The one-dimensional soft-Coulomb model of [Li–Li–H]³⁺

Four electrons on a continuous line repel by w(r) = 1/√(r² + 1), in atomic units. Fixed nuclei of charges 3, 3 and 1 at x = −3, 0 and 3 attract each with v(x) = −3/√((x + 3)² + 1) − 3/√(x² + 1) − 1/√((x − 3)² + 1). E is the lowest triplet, and E′ the second triplet. Nuclear repulsion is not included.

Bounds, including those on v, orbital energies and Onsager's cost, are rounded outwards (lower ones down, upper ones up). Gaps and the percentage recovered come from the printed numbers.

Cutting the line at ±12 with Neumann conditions can only lower E, and v ≥ −0.647 outside. With one, two, three or four electrons out there, their repulsion dropped and the rest bounded as below, the energy is at least −9.407 − 0.647 = −10.054, −6.929 − 2 × 0.647 = −8.223, −3.751 − 3 × 0.647 = −5.692 or −4 × 0.647 = −2.588. So a lower bound for |x| < 12 holds on the whole line, up to −10.054.

At the nuclei, v(−3) = −3 − 3/√10 − 1/√37 = −4.113, v(0) = −3/√10 − 3 − 1/√10 = −4.265 and v(3) = −3/√37 − 3/√10 − 1 = −2.442. Inside the cuts, orbitals 1 to 5 have energies of at least −3.751, −3.449, −2.735, −2.283, −1.909. Dropping w gives E ≥ −2 × 3.751 − 3.449 − 2.735 = −13.686.

Onsager: w is positive definite, so the four electrons with countercharges 1.5, 1.6 and 0.5 at −3, 0 and 3 have energy ≥ 0, self-terms included. In place of their repulsion, v becomes −1.5/√((x + 3)² + 1) − 1.4/√(x² + 1) − 0.5/√((x − 3)² + 1), at a cost of ½(4 + 1.5² + 1.6² + 0.5²)w(0) + 3.2w(3) + 0.75w(6) ≤ 5.666. The new levels inside the cuts give E ≥ −2 × 1.762 − 1.500 − 1.077 − 5.666 = −11.767, recovering 68% of w's effect (about 2.82).

A preliminary trial state gives E ≤ −10.86. Bazley's inequality w ≥ P[P(w + c)⁻¹P]⁻¹P − c holds for any projection P and shift c > 0. If P keeps the orbital products with energy under the cutoff −10.86 + 6c, all others stay at or above −10.86, and a finite matrix gives the bound. Projected singly, the pairs in the orbitals (1,1,2,3), even or odd under exchange, would trade means for harmonic means:
pair | number | ⟨w⟩ | 1/⟨1/(w + 0.1)⟩ − 0.1
(1,1) even | 1 | 0.660 | 0.577
(1,2) odd | 1.5 | 0.558 − 0.159 ≈ 0.399 | 0.366
(1,2) even | 0.5 | 0.558 + 0.159 ≈ 0.717 | 0.637
(1,3) odd | 1.5 | 0.541 − 0.073 ≈ 0.468 | 0.421
(1,3) even | 0.5 | 0.541 + 0.073 ≈ 0.614 | 0.484
(2,3) odd | 1 | 0.503 − 0.081 ≈ 0.422 | 0.347
First order is about −13.686 + 0.660 + 1.5 × 0.399 + 0.5 × 0.717 + 1.5 × 0.468 + 0.5 × 0.614 + 0.422 ≈ −10.638. The cutoff −10.26 keeps 137 triplets and gives −10.880. The best trial state's main configurations in the first eight orbitals have these uncertified weights.
orbitals | energy | in that matrix's lowest state | in the best trial state
(1,1,2,3) | −2 × 3.751 − 3.449 − 2.735 = −13.686 | 0.5969 | 0.5908
(1,1,2,4) | −2 × 3.751 − 3.449 − 2.283 = −13.234 | 0.1643 | 0.1665
(1,1,2,5) | −2 × 3.751 − 3.449 − 1.909 = −12.860 | 0.1199 | 0.1225
(1,2,2,4) | −3.751 − 2 × 3.449 − 2.283 = −12.932 | 0.0368 | 0.0364
(1,1,3,4) | −2 × 3.751 − 2.735 − 2.283 = −12.520 | 0.0312 | 0.0320
(1,2,2,3) | −3.751 − 2 × 3.449 − 2.735 = −13.384 | 0.0272 | 0.0266
(1,2,3,3) | −3.751 − 3.449 − 2 × 2.735 = −12.670 | 0.0066 | 0.0064
all others | – | 0.0171 | 0.0188

Rayleigh–Ritz with walls at ±12 gives upper bounds, and gaps are relative to w's effect, 2.82.
c | cutoff | Neumann states | lower | upper | gap | time
0.1 | −10.26 | 137 | −10.880 | −10.866 | 0.50% | 0.24 s
0.3 | −9.06 | 407 | −10.8725 | −10.8683 | 0.15% | 0.56 s
0.5 | −7.86 | 1048 | −10.8705 | −10.8687 | 0.064% | 2.2 s
At the fixed cutoff −9.06, c = 0.015 gives −10.8752, c = 0.15 gives −10.8735, c = 0.3 gives −10.8725 and c = 0.33 gives only the omitted states' −9.06 − 6 × 0.33 = −11.04. Altogether −10.8705 ≤ E ≤ −10.8687.

The same method encloses the other state.
state | bound without w (inside the cuts) | main orbitals and weight | lower | upper | minus E
second triplet | −13.384 | (1,2,2,3), 49% | −10.6646 | −10.6623 | [0.2041, 0.2082]

Moving the three nuclei gives:
spacings | nuclear repulsion | that plus E | E′ − E
2, 2 | 12w(2) + 3w(4) = 6.0942 | [−6.1848, −6.1823] | [0.4327, 0.4417]
2.5, 2.5 | 12w(2.5) + 3w(5) = 5.0450 | [−6.4726, −6.4678] | [0.3185, 0.3293]
3, 3 | 12w(3) + 3w(6) = 4.28793 | [−6.5826, −6.5807] | [0.2041, 0.2082]
3.5, 3.5 | 12w(3.5) + 3w(7) = 3.7209 | [−6.6261, −6.6220] | [0.1167, 0.1260]
4.5, 4.5 | 12w(4.5) + 3w(9) = 2.9345 | [−6.6653, −6.6571] | [0.0326, 0.0496]
The total falls at each step outwards.